A hexagon in the magnetic field B = 1.5

The vertices are (0, 0), (1, 0), (8, 1), (7, 2), (1, 2) and (0, 1). Bound the lowest eigenvalue λ₁ of the continuum (−i∇ − A)², with curl A = B and hard walls.

Bounds, including that on |A|, are rounded outwards (lower ones down, upper ones up). Percentages come from the printed bounds.

The flux is 1.5×11.5/2π = 2.75 quanta. Take A = B(0.1x − 0.9y + 0.8, 0.1x − 0.1y − 0.1).

corner | A/B | squared
(0, 0) | (0.8, −0.1) | 0.65
(1, 0) | (0.9, 0) | 0.81
(8, 1) | (0.7, 0.6) | 0.85
(7, 2) | (−0.3, 0.4) | 0.25
(1, 2) | (−0.9, −0.2) | 0.85
(0, 1) | (−0.1, −0.2) | 0.05

So |A| ≤ 0.922B, and by the triangle inequality no √λₙ moves faster than 0.922 per unit of B. If the bound so carried for level n exceeds Ritz value n − 1, Lehmann–Goerisch restores tight lower bounds below n. Each step thus spends at least one level. At B = 0, where Lehmann–Goerisch starts the chain from Liu's bound on a higher level, 3.5473 ≤ λ₁ ≤ 3.5475. Each row carries one bound to the next field, checks it against the Ritz value below it, and encloses λ₁ there.

at the old B | new B | carried bound | Ritz | λ₁
λ₁₂ ≥ 18.94 | 0.13 | (√18.94 − 0.11986)² ≥ 17.91 | λ₁₁ ≤ 17.85 | 3.548 to 3.549
λ₁₁ ≥ 17.74 | 0.33 | (√17.74 − 0.1844)² ≥ 16.22 | λ₁₀ ≤ 16.09 | 3.557 to 3.558
λ₁₀ ≥ 16.01 | 0.43 | (√16.01 − 0.0922)² ≥ 15.28 | λ₉ ≤ 15.22 | 3.563 to 3.564
λ₉ ≥ 15.09 | 0.66 | (√15.09 − 0.21206)² ≥ 13.48 | λ₈ ≤ 13.40 | 3.586 to 3.587
λ₈ ≥ 13.31 | 0.76 | (√13.31 − 0.0922)² ≥ 12.64 | λ₇ ≤ 12.56 | 3.598 to 3.599
λ₇ ≥ 12.47 | 0.99 | (√12.47 − 0.21206)² ≥ 11.01 | λ₆ ≤ 10.97 | 3.634 to 3.635
λ₆ ≥ 10.86 | 1.29 | (√10.86 − 0.2766)² ≥ 9.113 | λ₅ ≤ 9.073 | 3.695 to 3.696
λ₅ ≥ 9.011 | 1.5 | (√9.011 − 0.19362)² ≥ 7.886 | λ₄ ≤ 7.496 | 3.74661 to 3.74677

After 8 steps with 771 quintic functions (1.9 s), 3.74661 ≤ λ₁ ≤ 3.74677, a width of 0.080% of the magnetic shift, which is about 3.74677 − 3.5473 = 0.19947. Also 4.937 ≤ λ₂ ≤ 4.938 and 6.158 ≤ λ₃ ≤ 6.160. The Landau bound λ₁ ≥ B reaches 40% of λ₁, and the diamagnetic bound, which is the field-free 3.5473, reaches 95%. Uncertified, the field-free state has the position covariance C ≈ [0.709, 0.058; 0.058, 0.112], so its shift B² det C/tr C ≈ 0.208 in the best linear gauge is 1.04 times the true one.